Density-matrix bounds for triplet HBSi as Si–B–H bends, (4e, 5o)

The model geometry, chosen for the triplet, is linear, with these bond lengths in Å: B–Si 1.88; B–H 1.20. From there the angle Si–B–H is set to θ = 90°, 105°, 120°, 135°, 150°, 165° and 180°. At each point H is the Coulomb Hamiltonian of 4 electrons in the 5 natural orbitals of a ³A″ CASSCF/cc-pVDZ solution, with 8 inner orbitals (7 a′, 1 a″) kept full. This finite model is defined by its integrals in double precision, and its lower bounds say nothing about the continuum.

Orbitals at 165° (Cs labels; main atomic weights):
1 (a′): on Si; Si 3s 63%, Si 3p 33%
2 (a′): in-plane π(B–Si); Si 3p 52%, B 2p 47%
3 (a″): π(B–Si); Si 3p 53%, B 2p 46%
4 (a′): in-plane π*(B–Si); Si 3p 44%, B 2p 35%, non-valence 19%
5 (a″): π*(B–Si); Si 3p 41%, B 2p 38%, non-valence 21%

E(θ) is H's lowest triplet eigenvalue, in millihartree (mEh) from −314.083 hartree. The correlation energy will mean its depth below Φ, the high-spin determinant of these orbitals with most weight in that state. How do the lower bounds hold up along this path, and what do they prove about its shape?

Energy bounds are rounded outwards (lower ones down, upper ones up). The gaps and percentages that follow come from the printed numbers, and are rounded up where marked ≤.

⟨H⟩ is linear in the one- and two-electron density matrices (the moments), so its minimum under conditions that every state obeys is a lower bound, here certified in interval arithmetic. The minimizing moments are called the optimum. With annihilators a, occupations n = a†a and their total N, ⟨B†B⟩ ≥ 0 for any linear combination B of monomials aa (D), a†a† (Q) or a†a (G). For aaa (T1) or a†aa (T2), the three-electron terms cancel in ⟨B†B + BB†⟩ ≥ 0. With S_z = S = 1, the sum rules are ⟨X(N↑ − 3)⟩ = ⟨X(N↓ − 1)⟩ = ⟨XS₊⟩ = 0 for X = 1 or a†a.

Full CI gives the trial state Ψ (³A″), which is numerically exact, so the gaps below are the lower bounds' own slack.
θ | natural occupations | weight of Φ | correlation energy | E ≤
90° | 1.91 1.00 1.00 0.06 0.03 | 0.94 | 30.2 | 13.533
105° | 1.89 1.00 1.00 0.08 0.03 | 0.92 | 36.1 | 4.650
120° | 1.89 1.00 0.99 0.08 0.03 | 0.92 | 37.9 | −6.007
135° | 1.91 1.00 0.99 0.06 0.04 | 0.94 | 34.0 | −15.835
150° | 1.92 1.00 1.00 0.05 0.04 | 0.95 | 30.3 | −23.409
165° | 1.93 1.00 1.00 0.04 0.04 | 0.96 | 27.7 | −27.935
180° | 1.93 1.00 1.00 0.04 0.04 | 0.96 | 26.6 | −29.335

Lower bounds, with each gap as a share of the correlation energy:
θ | DQ | DQG | DQG+T1 | DQG+T1+T2
90° | −5.87 (64%) | 13.019 (1.7%) | 13.532 (≤ 0.0034%) | 13.532 (≤ 0.0034%)
105° | −28.0 (90%) | 3.635 (2.8%) | 4.649 (≤ 0.0028%) | 4.649 (≤ 0.0028%)
120° | −42.8 (97%) | −7.256 (3.3%) | −6.008 (≤ 0.0027%) | −6.008 (≤ 0.0027%)
135° | −46.3 (90%) | −16.829 (2.9%) | −15.836 (≤ 0.0030%) | −15.836 (≤ 0.0030%)
150° | −46.0 (75%) | −24.080 (2.2%) | −23.410 (≤ 0.0034%) | −23.410 (≤ 0.0034%)
165° | −44.02 (58%) | −28.402 (1.7%) | −27.936 (≤ 0.0037%) | −27.936 (≤ 0.0037%)
180° | −40.21 (41%) | −29.711 (1.4%) | −29.336 (≤ 0.0038%) | −29.336 (≤ 0.0038%)
mean seconds | 0.08 | 0.2 | 0.3 | 0.9

Next is the DQG optimum, uncertified. An eigenvalue is the least value of a condition's mean square over B with coefficients of norm 1 (– if above −10⁻⁵).
θ | DQG gap | largest difference from Ψ's occupations | T1 eigenvalue | T2 eigenvalue | gap closed by T1
90° | 0.514 | 0.0034 | −0.0034 | −0.0036 | 99.8%
105° | 1.015 | 0.0056 | −0.0062 | −0.0060 | 99.9%
120° | 1.249 | 0.0070 | −0.0082 | −0.0080 | 99.9%
135° | 0.994 | 0.0055 | −0.0071 | −0.0066 | 99.9%
150° | 0.671 | 0.0047 | −0.0048 | −0.0045 | 99.9%
165° | 0.467 | 0.0056 | −0.0042 | −0.0052 | 99.8%
180° | 0.376 | 0.0079 | −0.0052 | −0.0079 | 99.7%

At 90°, Ψ has the leading weights |21100⟩ 0.945, |01120⟩ 0.023, |11110⟩ 0.013 (digits are occupations of that point's natural orbitals, in order). The DQG optimum violates T2, for example on orbitals 2 [π(B–Si)], 3 [on B], 4 [Si 3p] and 5 [π*(B–Si)]. Take B₁ = a†₃↑a₅↑a₃↓ and B₂ = a†₄↑a₃↓a₂↑ (braces are anticommutators).
rounded mean of | Ψ | DQG
{B₁†, B₁} = (1−n₃↑)n₃↓n₅↑ + n₃↑(1−n₃↓)(1−n₅↑) = n₃↑ − n₃↑n₃↓ − n₃↑n₅↑ + n₃↓n₅↑ | 0.9715 | 0.9696
{B₂†, B₂} = n₂↑n₃↓(1−n₄↑) + (1−n₂↑)(1−n₃↓)n₄↑ | 0.0012 | 0.0001
{B₁†, B₂} = −[n₃↓ + (1−n₃↓)]a†₄↑a†₅↑a₃↑a₂↑ = −a†₄↑a†₅↑a₃↑a₂↑ | 0.0282 | 0.0394
In the last column the cross term's size exceeds the Cauchy–Schwarz limit √(0.9696×0.0001) = 0.0098. For B = B₁ − 16B₂, ⟨B†B + BB†⟩ = 0.9696 + 256×0.0001 − 32×0.0394 = −0.2656, against 0.3763 in Ψ. Alone, this 2×2 block, the better of two tried, gives E ≥ 13.059, closing 7.8% of the gap.

At 120°, where the DQG gap is largest in mEh, Ψ has the leading weights |21100⟩ 0.923, |11110⟩ 0.029, |01120⟩ 0.021. The DQG optimum violates T1, for example on orbitals 2 [in-plane π(B–Si)], 3 [π(B–Si)], 4 [in-plane π*(B–Si)] and 5 [π*(B–Si)]. Take B₁ = a₅↑a₄↑a₂↓ and B₂ = a₃↑a₂↓a₂↑.
rounded mean of | Ψ | DQG
{B₁†, B₁} = n₂↓n₄↑n₅↑ + (1−n₂↓)(1−n₄↑)(1−n₅↑) = 1 − n₂↓ − n₄↑ − n₅↑ + n₂↓n₄↑ + n₂↓n₅↑ + n₄↑n₅↑ | 0.9278 | 0.9223
{B₂†, B₂} = n₂↑n₂↓n₃↑ + (1−n₂↑)(1−n₂↓)(1−n₃↑) | 0.0042 | 0.0030
{B₁†, B₂} = −[n₂↓ + (1−n₂↓)]a†₄↑a†₅↑a₃↑a₂↑ = −a†₄↑a†₅↑a₃↑a₂↑ | 0.0614 | 0.0723
In the last column the cross term's size exceeds the Cauchy–Schwarz limit √(0.9223×0.0030) = 0.0526. For B = B₁ − 9B₂, ⟨B†B + BB†⟩ = 0.9223 + 81×0.0030 − 18×0.0723 = −0.1361, against 0.1628 in Ψ. Alone, this 2×2 block gives E ≥ −7.160, closing 7.7% of the gap.

That optimum also violates T2, for example on orbitals 1 [on Si], 2 [in-plane π(B–Si)], 3 [π(B–Si)], 4 [in-plane π*(B–Si)] and 5 [π*(B–Si)]. Take B₁ = a†₂↑a₅↑a₂↓, B₂ = a†₁↑a₅↑a₂↓ and B₃ = a†₄↑a₃↑a₂↓.
rounded mean of | Ψ | DQG
{B₁†, B₁} = (1−n₂↑)n₂↓n₅↑ + n₂↑(1−n₂↓)(1−n₅↑) = n₂↑ − n₂↑n₂↓ − n₂↑n₅↑ + n₂↓n₅↑ | 0.9542 | 0.9480
{B₂†, B₂} = (1−n₁↑)n₂↓n₅↑ + n₁↑(1−n₂↓)(1−n₅↑) | 0.9287 | 0.9227
{B₃†, B₃} = n₂↓n₃↑(1−n₄↑) + (1−n₂↓)(1−n₃↑)n₄↑ | 0.0057 | 0.0056
{B₁†, B₂} = −[n₂↓n₅↑ − (1−n₂↓)(1−n₅↑)]a†₁↑a₂↑ = (1 − n₂↓ − n₅↑)a†₁↑a₂↑ | −0.0040 | −0.0036
{B₁†, B₃} = −[n₂↓ + (1−n₂↓)]a†₄↑a†₅↑a₃↑a₂↑ = −a†₄↑a†₅↑a₃↑a₂↑ | 0.0614 | 0.0723
{B₂†, B₃} = −[n₂↓ + (1−n₂↓)]a†₄↑a†₅↑a₃↑a₁↑ = −a†₄↑a†₅↑a₃↑a₁↑ | 0.0339 | 0.0426
For B = B₁ + B₂ − 14B₃, the last column gives ⟨B†B + BB†⟩ = 0.9480 + 0.9227 + 196×0.0056 − 2×0.0036 − 28×0.0723 − 28×0.0426 = −0.2561, against 0.3237 in Ψ. Alone, this 3×3 block gives E ≥ −7.225, closing 2.5% of the gap.

At 165°, Ψ has the leading weights |21100⟩ 0.955, |01120⟩ 0.012, |01102⟩ 0.011. The DQG optimum violates T1, for example on orbitals 1 [on Si], 2 [in-plane π(B–Si)], 3 [π(B–Si)], 4 [in-plane π*(B–Si)] and 5 [π*(B–Si)]. Take B₁ = a₃↑a₂↑a₁↓ and B₂ = a₅↑a₄↑a₁↓.
rounded mean of | Ψ | DQG
{B₁†, B₁} = n₁↓n₂↑n₃↑ + (1−n₁↓)(1−n₂↑)(1−n₃↑) = 1 − n₁↓ − n₂↑ − n₃↑ + n₁↓n₂↑ + n₁↓n₃↑ + n₂↑n₃↑ | 0.9561 | 0.9561
{B₂†, B₂} = n₁↓n₄↑n₅↑ + (1−n₁↓)(1−n₄↑)(1−n₅↑) | 0.0070 | 0.0060
{B₁†, B₂} = [n₁↓ + (1−n₁↓)]a†₂↑a†₃↑a₅↑a₄↑ = a†₂↑a†₃↑a₅↑a₄↑ | −0.0748 | −0.0802
In the last column the cross term's size exceeds the Cauchy–Schwarz limit √(0.9561×0.0060) = 0.0757. For B = B₁ + 10B₂, ⟨B†B + BB†⟩ = 0.9561 + 100×0.0060 − 20×0.0802 = −0.0479, against 0.1601 in Ψ. Alone, this 2×2 block gives E ≥ −28.398, closing 0.9% of the gap.

That optimum also violates T2, for example on orbitals 2 [in-plane π(B–Si)], 3 [π(B–Si)], 4 [in-plane π*(B–Si)] and 5 [π*(B–Si)]. Take B₁ = a†₂↑a₅↑a₂↓ and B₂ = a†₄↑a₃↑a₂↓.
rounded mean of | Ψ | DQG
{B₁†, B₁} = (1−n₂↑)n₂↓n₅↑ + n₂↑(1−n₂↓)(1−n₅↑) = n₂↑ − n₂↑n₂↓ − n₂↑n₅↑ + n₂↓n₅↑ | 0.9690 | 0.9678
{B₂†, B₂} = n₂↓n₃↑(1−n₄↑) + (1−n₂↓)(1−n₃↑)n₄↑ | 0.0065 | 0.0063
{B₁†, B₂} = −[n₂↓ + (1−n₂↓)]a†₄↑a†₅↑a₃↑a₂↑ = −a†₄↑a†₅↑a₃↑a₂↑ | 0.0748 | 0.0802
In the last column the cross term's size exceeds the Cauchy–Schwarz limit √(0.9678×0.0063) = 0.0781. For B = B₁ − 11B₂, ⟨B†B + BB†⟩ = 0.9678 + 121×0.0063 − 22×0.0802 = −0.0343, against 0.1099 in Ψ. Alone, this 2×2 block gains next to nothing.

One point's lower bound and another's upper bound enclose E(90°) − E(180°), which the trial energies put at 42.868.
conditions | at least | at most | width over that
DQG | 13.019 − (−29.335) = 42.354 | 13.533 − (−29.711) = 43.244 | 2.1%
DQG+T1 | 13.532 − (−29.335) = 42.867 | 13.533 − (−29.336) = 42.869 | 0.0047%
DQG+T1+T2 | 13.532 − (−29.335) = 42.867 | 13.533 − (−29.336) = 42.869 | 0.0047%
DQG proves that 180° is the lowest of these points in this orbital space, whereas DQ cannot rule out 120°, 135°, 150° or 165°.